A wire network of nine cells at flux 1/12 per square

1 2 2 3 · ·
4 5 6 7 7 8
9 5 7 7 7 ·

Equal digits mark the unit squares of one cell, and thin wires follow the cells' outlines. With f = 1/12 flux quanta per square, bound the lowest eigenvalue λ of (−i d/ds − a)², where a is the vector potential along a wire and junctions are Kirchhoff. In a superconductor, λ sets the Little–Parks shift of Tc.

Bounds are rounded outwards (lower ones down, upper ones up). Percentages come from the printed bounds.

From the picture's lower left corner, the junctions are at A(1, 3), B(3, 3), C(0, 2), D(1, 2), E(2, 2), F(3, 2), G(4, 2), H(5, 2), I(0, 1), J(1, 1), K(2, 1), L(5, 1), M(1, 0), N(2, 0). A ring of length P whose flux is δ from an integer costs at least (2πδ/P)². Share out each wire's kinetic energy among rings:

cells enclosed | wires | P | flux | level | share | share×level ≥
1 | AC AD CD | 4 | 1/12 | π²/576 | 1/10 | 0.0017
8 | HL HL′ | 4 | 1/12 | π²/576 | 3/5 | 0.0102
9 | IJ IM JM | 4 | 1/12 | π²/576 | 3/10 | 0.0051
1, 2 | AB AC BF CD DE EF | 8 | 1/4 | π²/256 | 1/10 | 0.0038
3, 7 | BF BG FK GH HL KN LN | 12 | 1/2 | π²/144 | 1/5 | 0.0137
5, 7 | DE DJ EK FG FK GH HL JM LN MN | 14 | 7/12 | 25π²/7056 | 1/10 | 0.0034
6, 7 | EF EK FG GH HL KN LN | 10 | 1/2 | π²/100 | 1/10 | 0.0098
7, 8 | FG FK GH HL′ KN LN | 12 | 1/2 | π²/144 | 3/10 | 0.0205
1, 2, 4 | AB AC BF CI DE DJ EF IJ | 10 | 1/3 | π²/225 | 1/10 | 0.0043
1, 4, 9 | AC AD CI DJ IM JM | 8 | 1/4 | π²/256 | 1/10 | 0.0038
5, 7, 8 | DE DJ EK FG FK GH HL′ JM LN MN | 16 | 2/3 | π²/576 | 1/10 | 0.0017
1, 2, 3, 4 | AB AC BG CI DE DJ EF FG IJ | 12 | 5/12 | 25π²/5184 | 1/10 | 0.0047
2, 4, 5, 6 | AB AD BF CD CI FK IJ JM KN MN | 12 | 1/2 | π²/144 | 1/5 | 0.0137
2, 4, 5, 9 | AB AD BF CD CI EF EK IM KN MN | 12 | 1/2 | π²/144 | 1/5 | 0.0137
1, 2, 3, 4, 6 | AB AC BG CI DE DJ EK FG FK IJ | 14 | 1/2 | π²/196 | 1/10 | 0.0050
1, 2, 3, 4, 9 | AB AC BG CI DE DJ EF FG IM JM | 14 | 1/2 | π²/196 | 1/5 | 0.0100

No wire's shares may exceed 1 in all, and each wire collects share×level from every ring through it. The phase θ is for later.

wire | cells beside it | ℓ | θ = 2πf∫x dy | share used | cost per probability
AB | 2 | 2 | 0 | 1 | 0.0038 + 0.0043 + 0.0047 + 0.0137 + 0.0137 + 0.0050 + 0.0100 = 0.0552
AC | 1 | 2 | 0 | 4/5 | 0.0017 + 0.0038 + 0.0043 + 0.0038 + 0.0047 + 0.0050 + 0.0100 = 0.0333
AD | 1, 2 | 1 | −π/6 | 3/5 | 0.0017 + 0.0038 + 0.0137 + 0.0137 = 0.0329
BF | 2, 3 | 1 | −π/2 | 4/5 | 0.0038 + 0.0137 + 0.0043 + 0.0137 + 0.0137 = 0.0492
BG | 3 | 2 | −2π/3 | 3/5 | 0.0137 + 0.0047 + 0.0050 + 0.0100 = 0.0334
CD | 1, 4 | 1 | 0 | 3/5 | 0.0017 + 0.0038 + 0.0137 + 0.0137 = 0.0329
CI | 4 | 1 | 0 | 1 | 0.0043 + 0.0038 + 0.0047 + 0.0137 + 0.0137 + 0.0050 + 0.0100 = 0.0552
DE | 2, 5 | 1 | 0 | 4/5 | 0.0038 + 0.0034 + 0.0043 + 0.0017 + 0.0047 + 0.0050 + 0.0100 = 0.0329
DJ | 4, 5 | 1 | −π/6 | 4/5 | 0.0034 + 0.0043 + 0.0038 + 0.0017 + 0.0047 + 0.0050 + 0.0100 = 0.0329
EF | 2, 6 | 1 | 0 | 4/5 | 0.0038 + 0.0098 + 0.0043 + 0.0047 + 0.0137 + 0.0100 = 0.0463
EK | 5, 6 | 1 | −π/3 | 3/5 | 0.0034 + 0.0098 + 0.0017 + 0.0137 + 0.0050 = 0.0336
FG | 3, 7 | 1 | 0 | 1 | 0.0034 + 0.0098 + 0.0205 + 0.0017 + 0.0047 + 0.0050 + 0.0100 = 0.0551
FK | 6, 7 | 2 | −π/2 | 1 | 0.0137 + 0.0034 + 0.0205 + 0.0017 + 0.0137 + 0.0050 = 0.0580
GH | 7 | 1 | 0 | 4/5 | 0.0137 + 0.0034 + 0.0098 + 0.0205 + 0.0017 = 0.0491
HL | 7, 8 | 1 | −5π/6 | 1 | 0.0102 + 0.0137 + 0.0034 + 0.0098 = 0.0371
HL′ | 8 | 3 | −π | 1 | 0.0102 + 0.0205 + 0.0017 = 0.0324
IJ | 4, 9 | 1 | 0 | 4/5 | 0.0051 + 0.0043 + 0.0047 + 0.0137 + 0.0050 = 0.0328
IM | 9 | 2 | 0 | 4/5 | 0.0051 + 0.0038 + 0.0137 + 0.0100 = 0.0326
JM | 5, 9 | 1 | −π/6 | 1 | 0.0051 + 0.0034 + 0.0038 + 0.0017 + 0.0137 + 0.0100 = 0.0377
KN | 5, 7 | 1 | −π/3 | 1 | 0.0137 + 0.0098 + 0.0205 + 0.0137 + 0.0137 = 0.0714
LN | 7 | 4 | −5π/6 | 4/5 | 0.0137 + 0.0034 + 0.0098 + 0.0205 + 0.0017 = 0.0491
MN | 5 | 1 | 0 | 3/5 | 0.0034 + 0.0017 + 0.0137 + 0.0137 = 0.0325

The cheapest wire bounds the whole, so λ ≥ 0.0324, set by HL′. From above, London's trial state has constant modulus. If its phase winds (0, 0, 0, 0, 0, 0, 1, 0, 0) times around the cells, its loop currents 2πj obey Kirchhoff's equations, with lengths as resistances and winding − flux as the source:

4j₁ − j₂ − j₄ = −1/12
−j₁ + 6j₂ − j₃ − j₅ − j₆ = −1/6
−j₂ + 4j₃ − j₇ = −1/12
−j₁ + 4j₄ − j₅ − j₉ = −1/12
−j₂ − j₄ + 6j₅ − j₆ − j₇ − j₉ = −1/6
−j₂ − j₅ + 4j₆ − 2j₇ = −1/12
−j₃ − j₅ − 2j₆ + 10j₇ − j₈ = 1 − 5/12
−j₇ + 4j₈ = −1/12
−j₄ − j₅ + 4j₉ = −1/12

Thus j ≈ (−0.04816, −0.05189, −0.02247, −0.05740, −0.05035, −0.02371, 0.04536, −0.00949, −0.04777), and Σj×(right side) ≈ 0.06092. Times 4π², over the total length 32, this gives λ ≤ 0.07516. The windings (0, 0, 0, 0, 0, 0, 0, 0, 0) give the next-lowest value, 0.1218.

Solving on each wire gives an exact count. The levels below k² number Σ⌊kℓ/π⌋ plus the negative pivots of the Hermitian matrix with diagonal Σ cot kℓ and off-diagonals −Σexp(iθ)/sin kℓ.

Here every kℓ is below π, so only the pivots count.

k | pivots, A to N | count
0.2593 | 7.27, 6.71, 8.69, 9.99, 9.79, 9.05, 5.91, 5.98, 6.89, 6.03, 5.11, 0.557, 3.13, 0.0066 | 0
0.2594 | 7.27, 6.71, 8.68, 9.99, 9.78, 9.05, 5.90, 5.98, 6.89, 6.02, 5.11, 0.555, 3.12, −0.0082 | 1

The count gives 0.067236 ≤ λ ≤ 0.067289. The rings reach 48% of that upper bound, and London's exceeds it by 12%.

The three methods at this and other fields:

flux f | rings' bound, best shares | λ | London's bound | windings
1/12 | 0.0344 | 0.067236 to 0.067289 | 0.0752 | (0, 0, 0, 0, 0, 0, 1, 0, 0)
1/6 | 0.0481 | 0.0923 to 0.0924 | 0.156 | (0, 0, 0, 0, 1, 0, 1, 0, 0)
1/4 | 0.0734 | 0.158 to 0.159 | 0.211 | (0, 1, 0, 0, 1, 0, 1, 0, 0)
1/3 | 0.0385 | 0.176 to 0.177 | 0.261 | (0, 1, 0, 0, 1, 0, 2, 0, 0)
5/12 | 0.0524 | 0.213 to 0.214 | 0.361 | (0, 1, 0, 1, 1, 0, 2, 0, 0)
1/2 | 0.0798 | 0.220 to 0.221 | 0.418 | (0, 1, 1, 1, 1, 1, 2, 1, 0)